Six pairs in 12 uncorrelated levels, with constant pairing

A grain has 12 twofold levels at ε₁, …, ε₁₂ = 0, 0.8, 1.2, 1.5, 3.3, 3.5, 6.7, 7.1, 8.3, 9.1, 10.4, 11. With b_i† creating a pair in level i and n_i = b_i†b_i = 0 or 1, H = Σ 2ε_i n_i − Σ G_ij b_i†b_j, where G_ij = 0.8 for all i and j. Bound the lowest energy E of 12 electrons that are all paired (924 states).

Bounds are rounded outwards (lower ones down, upper ones up). Gaps come from the printed numbers.

The best single filling of six levels gives E ≤ 20.6 − 4.8 = 15.8. Second-order perturbation theory lowers that by 0.8²/6.4 + 0.8²/6.8 + 0.8²/7.2 + 0.8²/7.6 + … (36 terms) ≈ 1.806, to 13.994, which the bounds below show to be over E. ⟨H⟩ is linear in the positive matrix P_ij = ⟨b_i†b_j⟩ of trace 6, and a single pair's energies are ≥ −3.71, 0.66, 1.99, 2.76, …, so E ≥ 6·(−3.71) = −22.26. Yang's cap of 6·7/12 = 7/2 on P's eigenvalues gives E ≥ (7/2)·(−3.71) + (5/2)·0.66 ≥ −11.34.

Projected BCS gives E ≤ 11.249 and diagonalization gives E ≤ 11.118, a gain of 4.682 on the single filling, and gaps are shares of that. Minimizing ⟨H⟩ under more and more conditions that every state obeys (⪰ 0 marks a Gram matrix) gives lower bounds:
(1) P ⪰ 0, ⟨n_i⟩ ≤ 1 and Σ⟨n_i⟩ = 6 (78 moments, 30 ms): E ≥ −19.240, gap 648%. This optimum has |P(1,2)| = 1.00, above √((1 − ⟨n₁⟩)(1 − ⟨n₂⟩)) = √((1 − 1.00)(1 − 1.00)), which (2) forbids.
(2) Holes, ⟨b_i b_j†⟩ ⪰ 0 (78 moments, 40 ms): E ≥ 4.603, gap 139%.
(3) Positive density matrices for all 66 sets of two levels (144 moments, 0.2 s): E ≥ 4.603, no gain to these digits.
(4) ⟨n_i n_j⟩ ⪰ 0 and Σ_j ⟨n_i n_j⟩ = 6⟨n_i⟩ (144 moments, 0.2 s): E ≥ 10.812, gap 6.5%.
(5) The 24 matrices ⟨m b_i†b_j + (1 − m) b_j b_i†⟩ ⪰ 0, with m = n_k or 1 − n_k and i, j ≠ k (144 moments, 0.3 s): E ≥ 10.812, no gain to these digits.
(6) Both halves of (5) separately, with Σ_(k≠i,j) ⟨n_k b_i†b_j⟩ = 5 P_ij for i ≠ j (804 moments, 0.9 s): E ≥ 10.835, gap 6.0%.
At (5), dropping (2) gives 10.736, (3) gives 5.462 and (4) gives 8.446.

Some of the moments at some of these optima (uncertified), beside the trial states':
optimum | (1) | (2) | (4) | (6) | projected BCS | diagonalization
⟨n₁⟩ | 1.00 | 0.71 | 0.93 | 0.93 | 0.93 | 0.93
⟨n₃⟩ | 1.00 | 0.55 | 0.90 | 0.90 | 0.90 | 0.90
⟨n₄⟩ | 1.00 | 0.51 | 0.89 | 0.89 | 0.89 | 0.89
⟨n₅⟩ | 0.67 | 0.50 | 0.80 | 0.80 | 0.80 | 0.80
⟨n₆⟩ | 0.60 | 0.50 | 0.78 | 0.78 | 0.78 | 0.79
⟨n₇⟩ | 0.18 | 0.50 | 0.23 | 0.23 | 0.23 | 0.22
⟨n₈⟩ | 0.16 | 0.50 | 0.20 | 0.20 | 0.20 | 0.19
⟨n₉⟩ | 0.12 | 0.50 | 0.13 | 0.13 | 0.13 | 0.13
⟨n₁₀⟩ | 0.10 | 0.50 | 0.10 | 0.10 | 0.10 | 0.10
⟨n₁₂⟩ | 0.07 | 0.28 | 0.06 | 0.06 | 0.06 | 0.06
P(6,1) | 0.78 | 0.38 | 0.11 | 0.11 | 0.11 | 0.11
P(6,5) | 0.64 | 0.50 | 0.17 | 0.16 | 0.18 | 0.17
P(6,7) | 0.33 | 0.50 | 0.27 | 0.27 | 0.23 | 0.24
P(6,8) | 0.32 | 0.50 | 0.25 | 0.25 | 0.22 | 0.22
P(6,12) | 0.21 | 0.37 | 0.12 | 0.12 | 0.13 | 0.13
P's top eigenvalue | 6.00 | 5.29 | 2.08 | 2.08 | 2.03 | 2.02

So E is 10.835 to 11.118, with the lower bound from step (6), whose own certificate isn't printed. Other sectors are bounded by separate runs of step (6) and of the trial states. With levels 6 and 7 blocked by single electrons (energy 3.5 + 6.7) and five pairs in the rest, the total is 17.766 to 17.841. Breaking that pair changes the energy by 6.648 to 7.006, against 3.2 without interaction. With levels 5 and 7 blocked by single electrons (energy 3.3 + 6.7) and five pairs in the rest, the total is 17.926 to 18.004. Breaking that pair changes the energy by 6.808 to 7.169, against 3.4 without interaction.